Raising a lower bound a few operators at a time: 4 electrons in 4 orbitals of Fe(CN)₄²⁻ with its Fe–C2, Fe–C4, Fe–C6 and Fe–C8 bonds stretched to 3.30 Å, in a state of higher spin

Fe(CN)₄²⁻, tetrahedral at the metal, with its Fe–C2, Fe–C4, Fe–C6 and Fe–C8 bonds stretched from 1.92 to 3.30 Å. Bond lengths in Å: C2–N3 1.17. We keep 4 electrons in 4 atom-centred combinations of RHF/6-31G orbitals, and freeze the other 76. They are 1 = s(Fe), 2 = p(C2), 3 = p(N3), 4 = sp(C4).

Let a_p and b_p remove an up and a down electron from orbital p, and E_pq = a_p†a_q + b_p†b_q. Then H = Σ h_pq E_pq + ½ Σ (pq|rs) (E_pq E_rs − δ_qr E_ps) is defined by these rounded integrals, with h_pq = h_qp and (pq|rs) = (qp|rs) = (rs|pq). Any others are set to zero. That can drop small repulsion integrals, apart from their mean field, which we add to h. With that and the rounding, this H is only a model of the active space. Energies are in millihartree.
h11 = −474, h22 = −644, h33 = −768, h44 = −1018, h14 = −65, h23 = −188, h24 = 2, h34 = −1
(11|11) = 255, (11|22) = 174, (11|33) = 124, (11|44) = 180, (22|22) = 619, (22|33) = 365, (22|44) = 108, (33|33) = 735, (33|44) = 88, (44|44) = 602
(12|12) = 4, (14|14) = 4, (23|23) = 6
(11|23) = −3, (22|14) = −8, (22|23) = −11, (33|14) = −4, (33|23) = −17, (44|14) = 12

Here we take a higher spin than the mean field has, and keep the same orbitals and geometry.

E₀ is the lowest energy of this finite-basis H for N↑ = 3 up and N↓ = 1 down electrons. Write u_p = a_p†a_p and d_p = b_p†b_p for the occupations. ⟨H⟩ is linear in the moments, the expectation values of normal-ordered products, which make up the reduced density matrices (RDMs). As H is real, we can take the state to be real, so that a product and its adjoint have the same moment. Minimizing ⟨H⟩ over all values of the moments that meet a chosen set of necessary conditions is a semidefinite program, and gives a lower bound (the variational 2-RDM method, or bootstrap).

The N-representability conditions that we impose are:
- Sum rules: ⟨(N↑ − 3)X⟩ = ⟨(N↓ − 1)X⟩ = 0, where X is 1, a_p†a_q or b_p†b_q.
- Box bounds: a product of occupations has a moment between 0 and 1, and any other moment is within ±0.5.
- ⟨A†A⟩ ≥ 0 for each single operator A that is a product of one or two creators or annihilators.
- The square O†O has ⟨O†O⟩ ≥ 0 for every real combination O of the operators in a chosen basis, so that their moment matrix ⟨A†B⟩ is positive semidefinite. It has a block for each way of changing N↑ and N↓: a†a (with b†b and 1), a†b, b†a, aa, ba, bb, a†a†, a†b†, b†b†, a, b, a† and b†. Complete blocks give the P (pair), Q (hole pair) and G (particle–hole) conditions.

This H is small enough to diagonalize, so we do that first. To make a trial state, we take the main kets of the exact lowest state, and optimize and round their amplitudes. This trial state, which we don't normalize, gives an upper bound. In its kets, pq creates the singlet pair a_p†b_q† + a_q†b_p†, pp creates a_p†b_p†, and a lone p creates a_p†.
ψ = 20|23 1 4⟩ + 18|33 1 4⟩ + 11|22 1 4⟩
Its energy is U ≈ −2158.924. The orbitals hold 1.00, 0.84, 1.16 and 1.00 electrons. By the gap we mean U minus the lower bound, and by a gain or loss a rise or fall of the lower bound. We also solve with complete blocks beforehand, and use that bound and E₀ to judge our progress and decide when to stop.

We start with an empty basis. The bound is then −2752.

At each step we look for single operators or small groups that would rule out the current minimizer, and shortlist them, mainly by cheap estimates that use ψ. We try each candidate by solving again, and keep the one that raises the bound most per operator. Those that we show or work through are picked afterwards: the winner, and a sample that favours large gains and violations. Choices are made before rounding, and ties or very near ties are broken arbitrarily. Gains, losses and computed bounds follow from the rounded gaps, so a very small gain or loss shows as zero. Moments, matrix entries, weights and other diagnostics are each rounded from unrounded values, so they can disagree in the last digits, or show as zero when small. Numbers are computed in floating point unless they are called proved. Proved bounds are rounded outwards, and the windows between them come from the printed numbers. By the minimizer we mean the optimal moments, taken near their analytic centre if they aren't unique.

In tables, O combines the new operators, and perhaps some already in the basis, so that its square has a negative average at the minimizer.

Steps 1 and 2, showing only what we keep:
step | gap | add | O | ⟨O†O⟩ | in ψ | gain
1 | 593 | d2, b2†b3 | d2 − b2†b3 | −1.0 | 0.07 | 194
2 | 399 | a1†, a4† | a4† + 0.4 a1† | −0.24 | 0 | 51

The dual solution is a certificate: it writes ⟨H⟩ as the bound plus nonnegative terms, such as weighted squares. A term's slack is its value in ψ, so the slacks add up to the gap and show where the bound, or ψ, falls short. In a tight certificate, an operator's square can therefore have a large weight only if the operator nearly annihilates ψ. A certificate's split into squares isn't unique, so squares that we quote in different places can come from different splits.

Step 3. The gap is 348. We try 24 candidates, and show 13.
Slack in each block or other part of the certificate, leaving out any that rounds to zero: box bounds 233, single operators 101, a†a 14.
Terms with most slack, taking at most one from each block: 58(0.5 − ⟨b1†b4⟩) has 29; 40(0.5 − ⟨u2b1†b4⟩) has 20.
(a) The minimizer has ⟨a2†a4⟩ = −0.5 (0.00 in ψ; coefficient 4 in ⟨H⟩, counting every term with this moment), ⟨u2⟩ = 1 (0.42 in ψ) and ⟨u4⟩ = 0.92. For O = a2† − 0.9 a4†,
⟨O†O⟩ = [1 − ⟨u2⟩] + 0.81[1 − ⟨u4⟩] + 1.8⟨a2†a4⟩ = 0.00 + 0.06 − 0.90 = −0.84, against 0.58 in ψ.
Adding a2† would constrain ⟨a2†a4⟩, whose box-bound term has slack 1. It gains 2. The new minimizer satisfies this square mainly by moving ⟨a2†a4⟩ from −0.5 to 0.00.
(b) The minimizer has ⟨u1u3⟩ = 0.08 (0.58 in ψ), ⟨u1u2⟩ = 0.08 (0.42 in ψ) and ⟨u1a2†a3⟩ = 0.5. For O = a2a1 − a3a1,
⟨O†O⟩ = ⟨u1u2⟩ + ⟨u1u3⟩ − 2⟨u1a2†a3⟩ = 0.08 + 0.08 − 1.00 = −0.84, against 0.068 in ψ.
Adding a2a1 and a3a1 would constrain ⟨u1a2†a3⟩, whose box-bound term has slack 5. They gain 52.
(c) The minimizer has ⟨u2u3⟩ = 1 (0.00 in ψ), ⟨d2a2†a3⟩ = 0.5 (0.18 in ψ; coefficient −22 in ⟨H⟩) and ⟨d2⟩ = 0 (0.42 in ψ). For O = a3†a2 − d2,
⟨O†O⟩ = [⟨u2⟩ − ⟨u2u3⟩] + ⟨d2⟩ − 2⟨d2a2†a3⟩ = 0.00 + 0.00 − 1.00 = −1.00, against 0.48 in ψ.
Adding a3†a2 would constrain ⟨a2†b2†b3a3⟩ and ⟨d2a2†a3⟩, whose box-bound terms have slack 8 + 5 = 13. It gains 14.
Gains from other candidates: u2 → 8; a2†a3 → 14; u3 → 13; a4†a2 → 0; u4 → 10; b2†b4 → 2; d4 → 3; b2a3 and b3a3 → 14; a1†b4† and a4†b4† → 22; a3† → 1.
We keep a2a1 and a3a1. The operator a3a1 − 1.2 a2a1 takes an electron from the antibonding combination of p(N3) and p(C2), φ3 − 1.2φ2 (where φ_p is orbital p), which holds only 0.03 up electrons. So its square averages to only 0.066 in ψ, against 0.58 for a3a1 alone. The new certificate has a3a1 in the square of a3a1 − 0.99 a2a1, with weight 99.

Step 4. The gap is 296.1. We try 27 candidates, and show 9.
(a) The minimizer has ⟨b1†b4⟩ = 0.5 (0.00 in ψ; coefficient −130 in ⟨H⟩), ⟨d1⟩ = 0 and ⟨d4⟩ = 0. For O = b1 − b4,
⟨O†O⟩ = ⟨d1⟩ + ⟨d4⟩ − 2⟨b1†b4⟩ = 0.00 + 0.00 − 1.00 = −1.00, against 0 in ψ.
Adding b1 and b4 would constrain ⟨b1†b4⟩, whose box-bound term has slack 29. They gain 41.6.
(b) The minimizer has ⟨a2†b3†b2a3⟩ = −0.5 (0.32 in ψ; coefficient 12 in ⟨H⟩), ⟨d2a2†a3⟩ = 0.5 (0.18 in ψ; coefficient −22 in ⟨H⟩), ⟨u3⟩ = 0.50, ⟨d2⟩ = 0.50, ⟨d3⟩ = 0.50, ⟨u2u3⟩ = 0, ⟨d2d3⟩ = 0 and ⟨b2†b3⟩ = 0.5. For O = a2†a3 − d2 + b2†b3,
⟨O†O⟩ = [⟨u3⟩ − ⟨u2u3⟩] + ⟨d2⟩ + [⟨d3⟩ − ⟨d2d3⟩] − 2⟨d2a2†a3⟩ + 2⟨a2†b3†b2a3⟩ − 2⟨b2†b3⟩ = 0.50 + 0.50 + 0.50 − 1.00 − 1.00 − 1.00 = −1.50, against 0.94 in ψ.
Adding a2†a3 would constrain ⟨a2†b3†b2a3⟩ and ⟨d2a2†a3⟩, whose box-bound terms have slack 10 + 5 = 15. It gains 12.0.
Gains from other candidates: a3†a2 → 12.0; d1 → 3.0; b2†b4 → 1.4; d4 → 3.0; a1†b4 and a4†b4 → 6.3; b1a2 and b4a2 → 19.5; a3† → 0.6.
We keep b1 and b4.

Step 5. The gap is 254.5. We try 29 candidates, and show 11.
Terms with most slack: the square of a2†b3 with weight 59 has 15; 57⟨u3d3⟩ has 15.
(a) The minimizer has ⟨u3b2†b3⟩ = 0.5 (0.29 in ψ; coefficient −34 in ⟨H⟩), ⟨u3d2⟩ = 0 (0.32 in ψ) and ⟨u3d3⟩ = 0 (0.26 in ψ). For O = b2a3 − b3a3,
⟨O†O⟩ = ⟨u3d2⟩ + ⟨u3d3⟩ − 2⟨u3b2†b3⟩ = 0.00 + 0.00 − 1.00 = −1.00, against less than 0.01 in ψ.
Adding b2a3 and b3a3 would constrain ⟨u3b2†b3⟩, whose box-bound term has slack 6. They gain 14.0.
(b) The minimizer has ⟨u2u3⟩ = 1 (0.00 in ψ), ⟨d2a2†a3⟩ = 0.5 (0.18 in ψ; coefficient −22 in ⟨H⟩), ⟨d2⟩ = 0 (0.42 in ψ) and ⟨u3⟩ = 1. For O = a2†a3 − d2,
⟨O†O⟩ = [⟨u3⟩ − ⟨u2u3⟩] + ⟨d2⟩ − 2⟨d2a2†a3⟩ = 0.00 + 0.00 − 1.00 = −1.00, against 0.65 in ψ.
Adding a2†a3 would constrain ⟨a2†b3†b2a3⟩ and ⟨d2a2†a3⟩, whose box-bound terms have slack 10 + 5 = 15. It gains 14.0.
(c) The minimizer has ⟨d4⟩ = 0.93 (0.00 in ψ) and ⟨d4a1†a4⟩ = −0.5 (0.00 in ψ; coefficient 24 in ⟨H⟩). For A = a4†b4†, B = a1†b4† and C = a4†b1†,
⟨A†A⟩ = 1 − ⟨u4⟩ − ⟨d4⟩ + ⟨u4d4⟩ = 0
⟨A†B⟩ = −⟨a1†a4⟩ + ⟨d4a1†a4⟩ = −0.99, ⟨B†B⟩ = 1 − ⟨u1⟩ − ⟨d4⟩ + ⟨u1d4⟩ = 0.07
⟨A†C⟩ = −⟨b1†b4⟩ + ⟨u4b1†b4⟩ = −0.75, ⟨B†C⟩ = ⟨a1†b4†b1a4⟩ = −0.5, ⟨C†C⟩ = 1 − ⟨u4⟩ − ⟨d1⟩ + ⟨u4d1⟩ = 0.42
So O = A + 0.9B + 0.7C has ⟨O†O⟩ = −3.2, against 0 in ψ.
Adding a1†b4†, a4†b1† and a4†b4† would constrain ⟨d4a1†a4⟩, ⟨u4b1†b4⟩ and ⟨a1†b4†b1a4⟩, whose box-bound terms have slack 12 + 12 + 4 = 28. They gain 45.8.
Gains from other candidates: u1 → 4.2; u2 → 7.7; a3†a2 → 14.0; a3†a4 → 0.0; a2†b3 and a3†b3 → 14.0; a4a2 → 0.1; a1†b4† and a4†b4† → 25.6; b3 → 1.0.
We keep a1†b4†, a4†b1† and a4†b4†. The new certificate has a1†b4† in the square of a4†b4† + 0.58 a1†b4† + 0.25 a4†b1†, with weight 27, and its cross terms with a1†b4† supply −32 of the coefficient −130 of ⟨a1†a4⟩ in ⟨H⟩.

Step 6. The gap is 208.7. We try 39 candidates, and show 11.
(a) The minimizer has ⟨b2†b4⟩ = −0.5 (0.00 in ψ; coefficient 4 in ⟨H⟩) and ⟨d4⟩ = 0.31 (0.00 in ψ). For A = a4†b4† and B = a4†b2†,
⟨A†A⟩ = 1 − ⟨u4⟩ − ⟨d4⟩ + ⟨u4d4⟩ = 0.00
⟨A†B⟩ = −⟨b2†b4⟩ + ⟨u4b2†b4⟩ = 0.12, ⟨B†B⟩ = 1 − ⟨u4⟩ − ⟨d2⟩ + ⟨u4d2⟩ = 0.14
So O = A − 0.6B has ⟨O†O⟩ = −0.094, against 0 in ψ.
Adding a4†b2† would constrain ⟨b2†b4⟩, whose box-bound term has slack 2. It gains 0.0.
(b) The minimizer has ⟨d1a1†a4⟩ = −0.5 (0.00 in ψ; coefficient 0 in ⟨H⟩), ⟨a1†a4⟩ = 0.16 (0.00 in ψ; coefficient −130 in ⟨H⟩), ⟨u1⟩ = 0.80, ⟨u4⟩ = 0.86, ⟨d1⟩ = 0.02, ⟨u1d1⟩ = 0.00 and ⟨u4d1⟩ = 0.02. For O = a1†b1† + a4†b1†,
⟨O†O⟩ = [1 − ⟨u1⟩ − ⟨d1⟩ + ⟨u1d1⟩] + [1 − ⟨u4⟩ − ⟨d1⟩ + ⟨u4d1⟩] + 2[⟨d1a1†a4⟩ − ⟨a1†a4⟩] = 0.18 + 0.14 − 1.32 = −1.00, against 0 in ψ.
Adding a1†b1† would constrain ⟨u1b1†b4⟩, ⟨d1a1†a4⟩ and ⟨a1†b1†b4a4⟩, whose box-bound terms have slack 4 + 4 + 4 = 12. It gains 13.0.
(c) The minimizer has ⟨a2†b2†b3a3⟩ = −0.5 (0.16 in ψ; coefficient 12 in ⟨H⟩), ⟨a2†b3†b2a3⟩ = −0.5 (0.32 in ψ; coefficient 12 in ⟨H⟩), ⟨u2b2†b3⟩ = 0.5 (0.18 in ψ; coefficient −22 in ⟨H⟩), ⟨u2d2⟩ = 0, ⟨u2d3⟩ = 0.34, ⟨u3d2⟩ = 0.33, ⟨u3d3⟩ = 0, ⟨d2a2†a3⟩ = 0.5, ⟨d3a2†a3⟩ = 0.5 and ⟨u3b2†b3⟩ = 0.5. For O = b2a2 + b3a3 − 0.8 b3a2 − 0.8 b2a3,
⟨O†O⟩ = ⟨u2d2⟩ + ⟨u3d3⟩ + 0.64⟨u2d3⟩ + 0.64⟨u3d2⟩ + 2⟨a2†b2†b3a3⟩ − 1.6⟨u2b2†b3⟩ − 1.6⟨d2a2†a3⟩ − 1.6⟨d3a2†a3⟩ − 1.6⟨u3b2†b3⟩ + 1.28⟨a2†b3†b2a3⟩ = 0.43 (diagonal) − 4.84 (cross terms) = −4.41, against 0.01 in ψ.
Adding b2a2, b3a2, b2a3 and b3a3 would constrain ⟨a2†b3†b2a3⟩, ⟨a2†b2†b3a3⟩, ⟨u3b2†b3⟩, ⟨u2b2†b3⟩ and 2 more, whose box-bound terms have slack 10 + 8 + 6 + 6 + 11 = 41. They gain 60.9.
Gains from other candidates: a2†a3 → 12.6; a3†a2 → 12.6; a4†a1 → 2.2; a4†a2 → 0.0; b1†b4 → 1.4; b2†b4 → 1.3; b4†b1 → 3.3; a4†b2 and a4†b3 → 4.6.
We keep b2a2, b3a2, b2a3 and b3a3. The operator b3a2 − 0.8 b3a3 takes an electron from the antibonding combination of p(C2) and p(N3), φ2 − 0.8φ3, which holds only 0.03 up electrons. So its square averages to only 0.025 in ψ, against 0.32 for b3a2 alone. The new certificate has b3a2 in the square of b3a3 + 0.66 b2a2 − 0.35 b2a3 − 0.35 b3a2, with weight 49, and its cross terms with b3a2 supply all of the coefficient −34 of ⟨d3a2†a3⟩ in ⟨H⟩.

Step 7. The gap is 147.8. We try 42 candidates, and show 8.
(a) The minimizer has ⟨d1a1†a4⟩ = −0.5 (0.00 in ψ; coefficient 0 in ⟨H⟩), ⟨a1†a4⟩ = 0.16 (0.00 in ψ; coefficient −130 in ⟨H⟩), ⟨u1⟩ = 0.80, ⟨u4⟩ = 0.87, ⟨d1⟩ = 0.02, ⟨u1d1⟩ = 0.00 and ⟨u4d1⟩ = 0.02. For O = a1†b1† + a4†b1†,
⟨O†O⟩ = [1 − ⟨u1⟩ − ⟨d1⟩ + ⟨u1d1⟩] + [1 − ⟨u4⟩ − ⟨d1⟩ + ⟨u4d1⟩] + 2[⟨d1a1†a4⟩ − ⟨a1†a4⟩] = 0.18 + 0.13 − 1.32 = −1.01, against 0 in ψ.
Adding a1†b1† gains 13.0.
(b) The minimizer has ⟨a3†a4⟩ = 0.5 (0.00 in ψ; coefficient −2 in ⟨H⟩) and ⟨u3⟩ = 0.66. For O = a4† + 0.8 a3†,
⟨O†O⟩ = [1 − ⟨u4⟩] + 0.64[1 − ⟨u3⟩] − 1.6⟨a3†a4⟩ = 0.13 + 0.22 − 0.80 = −0.45, against 0.27 in ψ.
Adding a3† gains 0.5.
(c) The minimizer has ⟨a1†b1†b4a4⟩ = −0.5 (0.00 in ψ; coefficient 8 in ⟨H⟩), ⟨u2b1†b4⟩ = 0.5 (0.00 in ψ; coefficient −16 in ⟨H⟩), ⟨u2a1†a4⟩ = 0.5 (0.00 in ψ; coefficient −16 in ⟨H⟩), ⟨u2⟩ = 0.67, ⟨u1u4⟩ = 0.67 and ⟨d1d4⟩ = 0. For O = b4†b1 + 0.9 a1†a4 − 0.7 u2,
⟨O†O⟩ = [⟨d1⟩ − ⟨d1d4⟩] + 0.81[⟨u4⟩ − ⟨u1u4⟩] + 0.49⟨u2⟩ + 1.8⟨a1†b1†b4a4⟩ − 1.4⟨u2b1†b4⟩ − 1.26⟨u2a1†a4⟩ = 0.02 + 0.16 + 0.33 − 0.90 − 0.70 − 0.63 = −1.72, against 0.21 in ψ.
Adding a1†a4, u2 and b4†b1 gains 15.7, and separately they gain 1.9, 0.0 and 3.3.
Gains from other candidates: a4†a2 → 0.0; b2†b4 → 1.3; a2†b2 and a2†b3 → 0.5; b1a1 → 4.0; a3†b4† → 0.0.
We keep a1†b1†, which puts a pair into s(Fe).

Step 8. The gap is 134.8. We try 43 candidates, and show 4.
Terms with most slack: the square of b2a2 + 0.58 b3a3 − 0.05 b2a3 − 0.04 b3a2 with weight 234 has 73.
The off-diagonal moments that lower the minimizer's energy most, relative to ψ, are ⟨a1†a4⟩ = 0.16 (0.00 in ψ; coefficient −130 in ⟨H⟩), ⟨b1†b4⟩ = 0.07 (0.00 in ψ; coefficient −130 in ⟨H⟩) and ⟨u2a1†a4⟩ = 0.5 (0.00 in ψ; coefficient −16 in ⟨H⟩).
Gains from some candidates: a2†a3 and d1 → 8.2; b2†b4 → 1.3; b4†b1 → 3.4; a2†b2 and a2†b3 → 2.5.
A larger group can help where its members can't. So when progress is slow, we may also add many of a block's operators at once, and repeatedly drop those that the certificate needs least. Of the groups along the way that are small enough for one step (never over 14) and keep over 15% of the gain that the pruning starts with, we take the one that gains most per operator. Blocks that are hardly violated or lack fewer than four operators are left out. A dash means that the operators added gain too little to be worth pruning, or that pruning left no such group.
block | lowest eigenvalue if complete | missing operators | gain from all | group left by pruning | its gain | per operator
a†a | −2.1 | 31 | 134.6 | u2, a2†a3, a3†a2, u3, d3 | 88.0 | 17.6
a†b | −1.0 | 16 | 123.5 | a2†b1, a2†b4, a3†b1, a3†b2, a3†b3, a3†b4 | 105.3 | 17.6
b†a | −0.93 | 16 | 6.1 | – | – | –
aa | −0.57 | 4 | 2.9 | – | – | –
ba | −1.0 | 12 | 29.0 | b1a1, b2a1, b3a1, b4a1, b1a2, b4a2, b1a3, b1a4, b2a4, b3a4, b4a4 | 27.7 | 2.5
bb | −1.0 | 6 | 7.0 | – | – | –
a†a† | −0.36 | 6 | 3.2 | – | – | –
a†b† | −0.89 | 12 | 118.4 | a2†b3†, a3†b3† | 71.1 | 35.6
b†b† | −1.1 | 6 | 5.4 | – | – | –
a | −0.26 | 4 | 0.9 | – | – | –
We keep a2†b3† and a3†b3†.

Step 9. The gap is 63.7. We try 46 candidates, and show 10.
(a) The minimizer has ⟨a1†b1†b2a2⟩ = −0.5 (0.00 in ψ; coefficient 8 in ⟨H⟩), ⟨u1d1⟩ = 0.01 and ⟨u2d2⟩ = 0.01. For O = b1a1 + b2a2,
⟨O†O⟩ = ⟨u1d1⟩ + ⟨u2d2⟩ + 2⟨a1†b1†b2a2⟩ = 0.01 + 0.01 − 1.00 = −0.98, against 0.10 in ψ.
Adding b1a1 would constrain ⟨a1†b1†b2a2⟩, whose box-bound term has slack 4. It gains 4.0.
(b) The minimizer has ⟨u1⟩ = 1, ⟨u2⟩ = 0.44, ⟨d1⟩ = 0.01 and ⟨d2⟩ = 0.39. For O = a1†b1† + 0.8 a2†b2†,
⟨O†O⟩ = [1 − ⟨u1⟩ − ⟨d1⟩ + ⟨u1d1⟩] + 0.64[1 − ⟨u2⟩ − ⟨d2⟩ + ⟨u2d2⟩] + 1.6⟨a1†b1†b2a2⟩ = 0.00 + 0.12 − 0.80 = −0.68, against 0.17 in ψ.
Adding a2†b2† would constrain ⟨a1†b1†b2a2⟩, whose box-bound term has slack 4. It gains 18.5.
(c) The minimizer has ⟨b2†b4⟩ = −0.5 (0.00 in ψ; coefficient 4 in ⟨H⟩) and ⟨d4⟩ = 0.12. For O = b4 + 0.8 b2,
⟨O†O⟩ = ⟨d4⟩ + 0.64⟨d2⟩ + 1.6⟨b2†b4⟩ = 0.12 + 0.25 − 0.80 = −0.43, against 0.27 in ψ.
Adding b2 would constrain ⟨b2†b4⟩, whose box-bound term has slack 2. It gains 1.1. The new minimizer satisfies this square mainly by moving ⟨b2†b4⟩ from −0.5 to −0.22.
Gains from other candidates: b1†b4 → 2.2; b2†b4 → 1.6; a1†b2 and a2†b1 → 4.0; a4a1 → 1.0; b4a3 → 0.0; a1†a3† and a3†a4† → 4.0; a2† → 2.0.
We keep a2†b2†, which puts a pair into p(C2). The operator a2†b2† + 1.2 a2†b3† puts an electron into the bonding combination of p(C2) and p(N3), φ2 + 1.2φ3, which already holds 0.97 down electrons. So its square averages to only 0.029 in ψ, against 0.26 for a2†b2† alone. The new certificate has a2†b2† in the square of a3†b3† + 0.61 a2†b3† + 0.25 a2†b2† + 0.05 a1†b1†, with weight 302, and its cross terms with a2†b2† supply −91 of the coefficient −376 of ⟨b2†b3⟩ in ⟨H⟩.

Step 10. The gap is 45.2. We try 46 candidates, and show 9.
(a) The minimizer has ⟨u3d3⟩ = 0.196 (0.26 in ψ), ⟨u3b2†b3⟩ = 0.247 (0.29 in ψ; coefficient −34 in ⟨H⟩), ⟨u3⟩ = 0.581, ⟨d2⟩ = 0.38, ⟨d3⟩ = 0.544, ⟨u3d2⟩ = 0.31 and ⟨b2†b3⟩ = 0.455. For O = a3†b3† + 0.5 a3†b2†,
⟨O†O⟩ = [1 − ⟨u3⟩ − ⟨d3⟩ + ⟨u3d3⟩] + 0.25[1 − ⟨u3⟩ − ⟨d2⟩ + ⟨u3d2⟩] + [⟨u3b2†b3⟩ − ⟨b2†b3⟩] = 0.071 + 0.087 − 0.208 = −0.050, against 0.0008 in ψ.
Adding a3†b2† gains 12.6.
(b) The minimizer has ⟨d2b1†b4⟩ = 0.5 (0.00 in ψ; coefficient −16 in ⟨H⟩), ⟨d1⟩ = 0.00 and ⟨d1d4⟩ = 0. For O = b4†b1 − 0.7 d2,
⟨O†O⟩ = [⟨d1⟩ − ⟨d1d4⟩] + 0.49⟨d2⟩ − 1.4⟨d2b1†b4⟩ = 0.00 + 0.19 − 0.70 = −0.51, against 0.21 in ψ.
Adding b4†b1 would constrain ⟨d2b1†b4⟩, whose box-bound term has slack 2.0. It gains 3.7.
(c) The minimizer has ⟨u3b3†b4⟩ = 0.37 (0.00 in ψ; coefficient 0 in ⟨H⟩), ⟨u3b2†b4⟩ = −0.37 (0.00 in ψ; coefficient 0 in ⟨H⟩) and ⟨u3d4⟩ = 0.07. For O = b4a3 − 0.8 b3a3 + 0.7 b2a3,
⟨O†O⟩ = ⟨u3d4⟩ + 0.64⟨u3d3⟩ + 0.49⟨u3d2⟩ − 1.6⟨u3b3†b4⟩ + 1.4⟨u3b2†b4⟩ − 1.12⟨u3b2†b3⟩ = 0.07 + 0.13 + 0.15 − 0.59 − 0.52 − 0.28 = −1.04, against less than 0.01 in ψ.
Adding b4a3 gains 0.0.
Gains from other candidates: a1†a4 → 3.6; u2 → 1.6; d1 → 3.0; b2†b4 → 1.7; a1†a2† and a2†a4† → 4.0; a3† → 1.0.
We keep a3†b2†, which puts a pair into p(C2) and p(N3). The operator a3†b2† + 0.8 a2†b2† puts an electron into the bonding combination of p(N3) and p(C2), φ3 + 0.8φ2, which already holds 0.97 up electrons. So its square averages to only 0.025 in ψ, against 0.32 for a3†b2† alone. The new certificate has a3†b2† in the square of a3†b3† + 0.48 a2†b3† + 0.48 a3†b2† + 0.47 a2†b2†, with weight 269, and its cross terms with a3†b2† supply −256 of the coefficient −376 of ⟨b2†b3⟩ in ⟨H⟩.

Step 11. The gap is 32.6. We try 39 candidates, and show 13.
Slack by part: box bounds 32.2, aa 0.2, a†b† 0.2.
Terms with most slack: 8.0(0.5 − ⟨u2a1†a4⟩) has 4.0; 8.0(0.5 + ⟨a1†b2†b1a2⟩) has 4.0.
(a) The minimizer has ⟨b2†b4⟩ = −0.5 (0.00 in ψ; coefficient 4 in ⟨H⟩), ⟨b3†b4⟩ = 0.5 (0.00 in ψ; coefficient −2 in ⟨H⟩), ⟨d2⟩ = 0.40, ⟨d3⟩ = 0.58, ⟨d4⟩ = 0.02, ⟨d2d3⟩ = 0, ⟨d2d4⟩ = 0, ⟨b2†b3⟩ = 0.46 and ⟨d2b3†b4⟩ = 0. For O = b2†b4 + 0.7 d2 − 0.7 b2†b3,
⟨O†O⟩ = [⟨d4⟩ − ⟨d2d4⟩] + 0.49⟨d2⟩ + 0.49[⟨d3⟩ − ⟨d2d3⟩] + 1.4⟨b2†b4⟩ − 1.4[⟨b3†b4⟩ − ⟨d2b3†b4⟩] − 0.98⟨b2†b3⟩ = 0.02 + 0.20 + 0.28 − 0.70 − 0.70 − 0.45 = −1.35, against 0.03 in ψ.
Adding b2†b4 would constrain ⟨b2†b4⟩ and ⟨b3†b4⟩, whose box-bound terms have slack 2.0 + 1.0 = 3.0. It gains 1.7.
(b) The minimizer has ⟨u2a1†a4⟩ = 0.5 (0.00 in ψ; coefficient −16 in ⟨H⟩) and ⟨u2b1†b4⟩ = 0.5 (0.00 in ψ; coefficient −16 in ⟨H⟩). For A = u2, B = a4†a1, C = b4†b1 and D = d3,
⟨A†A⟩ = ⟨u2⟩ = 0.43
⟨A†B⟩ = ⟨u2a1†a4⟩ = 0.5, ⟨B†B⟩ = ⟨u1⟩ − ⟨u1u4⟩ = 0.00
⟨A†C⟩ = ⟨u2b1†b4⟩ = 0.5, ⟨B†C⟩ = ⟨a1†b4†b1a4⟩ = 0.00, ⟨C†C⟩ = ⟨d1⟩ − ⟨d1d4⟩ = 0.00
⟨A†D⟩ = ⟨u2d3⟩ = 0.33, ⟨B†D⟩ = ⟨d3a1†a4⟩ = −0.5, ⟨C†D⟩ = ⟨d3b1†b4⟩ = −0.5, ⟨D†D⟩ = ⟨d3⟩ = 0.58
So O = A − B − C − 0.9D has ⟨O†O⟩ = −3.5, against 0.31 in ψ.
Adding u2, a4†a1, d3 and b4†b1 would constrain ⟨u2a1†a4⟩, ⟨u2b1†b4⟩, ⟨d2a1†a4⟩, ⟨d2b1†b4⟩ and 2 more, whose box-bound terms have slack 4.0 + 4.0 + 3.7 + 2.0 + 2.3 = 16.0. They gain 15.6.
Gains from other candidates: a1†a4 → 3.4; a4†a3 → 0.0; b1†b4 → 2.2; a2†b1 and a2†b4 → 3.6; a4a1 → 1.0; b4a3 → 0.0; a1†a2† and a2†a4† → 4.0; a1†b2† → 0.0; a2†b1† → 0.0; b2 → 1.2; b2 and b3 → 2.7.
We keep u2, a4†a1, d3 and b4†b1.

Step 12. The gap is 17.02. We try 50 candidates, and show 15.
Slack by part: box bounds 16.2, a†a 0.3, aa 0.2, ba 0.1, a†b† 0.2.
Terms with most slack: 8.0(0.5 + ⟨a1†b2†b1a2⟩) has 4.0; 6.0(0.5 − ⟨d1a2†a3⟩) has 3.0; 4.0(0.5 + ⟨b2†b4⟩) has 2.0.
(a) The minimizer has ⟨d1a2†a3⟩ = 0.5 (0.00 in ψ; coefficient −6 in ⟨H⟩), ⟨u2d1⟩ = 0 and ⟨u3d1⟩ = 0.01. For O = b1a2 − b1a3,
⟨O†O⟩ = ⟨u2d1⟩ + ⟨u3d1⟩ − 2⟨d1a2†a3⟩ = 0.00 + 0.01 − 1.00 = −0.99, against 0 in ψ.
Adding b1a2 and b1a3 would constrain ⟨d1a2†a3⟩, whose box-bound term has slack 3.0. They gain 3.00, though neither helps alone.
(b) The minimizer has ⟨d4b2†b3⟩ = −0.5 (0.00 in ψ; coefficient 0 in ⟨H⟩), ⟨d3⟩ = 0.52, ⟨d4⟩ = 0.11 and ⟨d2d3⟩ = 0. For O = d4 + 0.7 b2†b3,
⟨O†O⟩ = ⟨d4⟩ + 0.49[⟨d3⟩ − ⟨d2d3⟩] + 1.4⟨d4b2†b3⟩ = 0.11 + 0.25 − 0.70 = −0.34, against 0.28 in ψ.
Adding d4 would constrain ⟨d4b2†b3⟩, whose box-bound term has slack 1.5. It gains 3.04.
(c) The minimizer has ⟨d1b2†b3⟩ = 0.5 (0.00 in ψ; coefficient −6 in ⟨H⟩) and ⟨d1⟩ = 0.01. For O = d1 − 0.6 b2†b3,
⟨O†O⟩ = ⟨d1⟩ + 0.36[⟨d3⟩ − ⟨d2d3⟩] − 1.2⟨d1b2†b3⟩ = 0.01 + 0.19 − 0.60 = −0.40, against 0.21 in ψ.
Adding d1 would constrain ⟨d1b2†b3⟩, whose box-bound term has slack 1.5. It gains 2.96.
Gains from other candidates: a2†a1 → 0.95; a2†a3 → 0.07; a2†a4 → 0.06; b2†b4 → 1.64; b3†b2 → 0.15; a2†b1 and a3†b1 → 3.00; b4a2 → 0.00; b4a3 → 0.00; a1†b2† → 0.00; a3†b4† → 0.00; b2†b3†, b2†b4† and b3†b4† → 2.89; b2 and b3 → 2.64.
We keep d4, which counts the down electrons in sp(C4). The new certificate has d4 in the square of b4†b1 − 0.26 d4 − 0.05 b2†b3 + 0.05 d2 + …, with weight 216, and its cross terms with d4 supply −114 of the coefficient −130 of ⟨b1†b4⟩ in ⟨H⟩.

Step 13. The gap is 13.98. We try 48 candidates.
Off the diagonal, the energy is lowered most by ⟨a1†b2†b1a2⟩ = −0.5 (0.00 in ψ; coefficient 8 in ⟨H⟩), ⟨b1†b4⟩ = 0.023 (0.000 in ψ; coefficient −130 in ⟨H⟩) and ⟨d1a2†a3⟩ = 0.5 (0.00 in ψ; coefficient −6 in ⟨H⟩).
As a check, we then solve for each operator not yet in block a†a, with these gains: the constant → 0.19; u1 → 0.47; a1†a2 → 0.00; a1†a3 → 0.00; a1†a4 → 0.02; a2†a1 → 0.95; a2†a3 → 2.43; a2†a4 → 0.05; a3†a1 → 0.48; a3†a2 → 1.49; u3 → 0.15; a3†a4 → 0.11; a4†a2 → 0.00; a4†a3 → 0.48; u4 → 0.14; d1 → 0.19; b1†b2 → 0.00; b1†b3 → 0.00; b1†b4 → 0.00; b2†b1 → 0.00; b2†b4 → 1.61; b3†b1 → 0.00; b3†b2 → 0.03; b3†b4 → 0.49; b4†b2 → 1.29; b4†b3 → 0.49.
And for each not yet in block ba: b1a1 → 0.22; b2a1 → 0.00; b3a1 → 0.00; b4a1 → 0.03; b1a2 → 0.00; b4a2 → 0.00; b1a3 → 0.00; b4a3 → 0.00; b1a4 → 0.04; b2a4 → 0.00; b3a4 → 0.00; b4a4 → 0.00.
The best of these is also the best of our candidates. We keep a2†a3, which moves an electron from p(N3) to p(C2). The operator a2†a3 − 1.2 u2 takes an electron from the antibonding combination of p(N3) and p(C2), φ3 − 1.2φ2, which holds only 0.03 up electrons. So its square averages to only 0.066 in ψ, against 0.58 for a2†a3 alone. The new certificate has a2†a3 in the square of u2 + 0.67 d2 − 0.59 d4 − 0.57 a2†a3 − 0.57 b2†b3 + …, with weight 9.0, and its cross terms with a2†a3 supply 5.7 of the coefficient 12 of ⟨a2†b3†b2a3⟩ in ⟨H⟩.

Step 14. The gap is 11.55. We try 47 candidates, and show 7.
Slack by part: box bounds 10.2, a†a 0.6, aa 0.2, ba 0.4, a†b† 0.2.
Terms with most slack: 8.0(0.5 + ⟨a1†b2†b1a2⟩) has 4.0; 4.0(0.5 + ⟨b2†b4⟩) has 2.0; 2.0(0.5 − ⟨b3†b4⟩) has 1.0.
(a) The minimizer has ⟨a1†b2†b1a2⟩ = −0.5 (0.00 in ψ; coefficient 8 in ⟨H⟩), ⟨d1⟩ = 0.01, ⟨d2⟩ = 0.33, ⟨u1d1⟩ = 0.01 and ⟨u2d2⟩ = 0.07. For O = a1†b1 − 0.8 a2†b2,
⟨O†O⟩ = [⟨d1⟩ − ⟨u1d1⟩] + 0.64[⟨d2⟩ − ⟨u2d2⟩] + 1.6⟨a1†b2†b1a2⟩ = 0.00 + 0.17 − 0.80 = −0.63, against 0.21 in ψ.
Adding a1†b1 and a2†b2 would constrain ⟨a1†b2†b1a2⟩, whose box-bound term has slack 4.0. They gain 3.66.
(b) The minimizer has ⟨a2†a4⟩ = −0.5 (0.00 in ψ; coefficient 4 in ⟨H⟩), ⟨u2⟩ = 0.40 and ⟨u4⟩ = 1.00. For O = a4† − 0.6 a2†,
⟨O†O⟩ = [1 − ⟨u4⟩] + 0.36[1 − ⟨u2⟩] + 1.2⟨a2†a4⟩ = 0.00 + 0.22 − 0.60 = −0.38, against 0.21 in ψ.
Adding a2† would constrain ⟨a2†a4⟩, whose box-bound term has slack 0.7. It gains 1.89.
Gains from other candidates: the constant → 0.66; a2†a1 → 0.95; b4†b2 and b4†b3 → 2.88; b2a1 and b1a2 → 3.60; b4a2 → 0.00.
We keep a2†, which puts an electron into p(C2).

Step 15. The gap is 9.66. We try 51 candidates, and show 7.
Off the diagonal, the energy is lowered most by ⟨b1†b4⟩ = 0.05 (0.00 in ψ; coefficient −130 in ⟨H⟩), ⟨a1†b2†b1a2⟩ = −0.5 (0.00 in ψ; coefficient 8 in ⟨H⟩) and ⟨b2†b4⟩ = −0.5 (0.00 in ψ; coefficient 4 in ⟨H⟩).
add | O | ⟨O†O⟩ | in ψ | gain
1 | d4 + 0.8 d3 − 0.7 u2 + 0.6 a2†a3 + 0.5 b2†b3 − 0.7 | −0.10 | 0.059 | 0.66
u1 | u1 − b2†b3 − 0.9 d4 − 0.8 d3 | −0.27 | 0.092 | 1.18
a3†a1 | a4†a1 + 0.7 a3†a1 | −0.51 | 0.21 | 0.48
b2†b4 | b2†b4 + 0.8 d2 − 0.8 b2†b3 | −1.4 | 0.04 | 1.52
b4†b2, b4†b3 | d4 + 0.9 b4†b2 − 0.8 b4†b3 | −1.5 | 0.04 | 2.87
a1†b1, a2†b2 | a1†b1 − 0.8 a2†b2 | −0.64 | 0.21 | 3.63
b2, b3 | b4 + 0.8 b2 − 0.8 b3 | −1.4 | 0.04 | 2.50
We keep a1†b1 and a2†b2.

Step 16. The gap is 6.03. We try 50 candidates, and show 9.
Slack by part: box bounds 4.2, a†a 0.6, a†b 0.3, aa 0.2, ba 0.4, a†b† 0.2, a† 0.1.
Terms with most slack: 4.0(0.5 + ⟨b2†b4⟩) has 2.0; 2.0(0.5 − ⟨b3†b4⟩) has 1.0; the square of u2 + 0.68 d2 − 0.57 a2†a3 − 0.57 b2†b3 + … with weight 8.7 has 0.5.
add | O | ⟨O†O⟩ | in ψ | gain
u1 | u1 − b2†b3 − 0.8 d3 − 0.8 d4 | −0.30 | 0.092 | 1.43
b2†b4 | b2†b4 + 0.9 d2 − 0.8 b2†b3 | −1.4 | 0.04 | 1.49
b4†b2, b4†b3 | d4 + 0.9 b4†b2 − 0.8 b4†b3 | −1.5 | 0.04 | 2.87
a4a1 | a2a1 − a3a1 + 0.5 a4a1 | −0.27 | 0.32 | 0.00
b4a2 | b2a2 + b4a2 | −0.61 | 0.10 | 0.00
b4a3 | b4a3 − 0.9 b3a3 + 0.8 b2a3 | −1.1 | <0.01 | 0.00
b4b2, b4b3 | b4b2 + b4b3 | −0.11 | 0 | 0.54
b2, b3 | b4 + 0.9 b2 − 0.8 b3 | −1.4 | 0.04 | 2.48
a3† | a4† + 0.7 a3† | −0.51 | 0.21 | 0.94
We keep b2†b4, which moves an electron from sp(C4) to p(C2).

Step 17. The gap is 4.54. We try 51 candidates, and show 7.
add | O | ⟨O†O⟩ | in ψ | gain
u1 | u1 − b2†b3 − 0.8 d3 − 0.8 d4 | −0.32 | 0.092 | 1.69
a4†a3 | a4†a3 − 0.7 u2 | −0.50 | 0.21 | 0.47
u4 | b2†b4 − 0.6 a2†a3 + 0.6 b2†b3 + 0.4 u4 − 0.4 d4 | −0.056 | 0.35 | 0.71
b3†b1 | b3†b1 − b4†b1 | −1.0 | 0 | 1.00
b4†a2, b4†a3 | b4†a2 − 0.9 b4†a3 | −0.21 | 0.051 | 0.63
b3b2, b4b2 | b3b2 − b4b2 | −1.0 | 0 | 1.00
a3† | a4† + 0.7 a3† | −0.51 | 0.21 | 0.95
We keep u1, which counts the up electrons in s(Fe).

With 31 operators added, the bound is −2161.772 and the gap is 2.848. We stop here to keep the program small.

Gains from completing one block: a†a → 2.726; a†b → 2.698; b†a → 0.476; aa → 0.499; ba → 2.348; bb → 1.007; a†a† → 0.035; a†b† → 1.120; b†b† → 0.282.
Completing every block, which gives all of P, Q and G, would leave a gap of 0.106. Adding the T1 and T2 conditions as well, ⟨O†O + OO†⟩ ≥ 0 for every cubic O, would leave 0.106.

The sum-of-squares certificate for the conditions that we chose, rounded to rational numbers and verified in exact arithmetic, proves E₀ ≥ −2161.773. These are some of its main squares:
weight | operator | slack
461 | b2a2 − 0.26 b3a3 − 0.15 b3a2 − 0.15 b2a3 | 0.01
374 | b3a3 − 0.44 b3a2 − 0.44 b2a3 | 0.05
267 | a3†b3† + 0.48 a2†b3† + 0.48 a3†b2† + 0.47 a2†b2† | 0.004
142 | b2a3 − 0.99 b3a2 | 0.004
16 | d3 − 0.91 u1 + 0.91 d4 + 0.68 d2 + … | 0.11
2.5 | b2†b4 + 0.79 d2 − 0.41 b2†b3 + … | 0.16
To see why b2a2 and b3a3 go together, note that b2a2|22 1 4⟩ = b3a3|33 1 4⟩. These kets have amplitudes 11 and 18 in ψ, so they cancel in b2a2 − 0.61 b3a3. Its square averages to less than 0.0001 in ψ, against 0.10 for b2a2 alone.

With the trial state, we have proved −2161.773 ≤ E₀ ≤ −2158.924, a window of 2.849. Our earlier diagonalization gave E₀ ≈ −2159.030, so the lower bound is off by 2.743 and the upper by 0.106.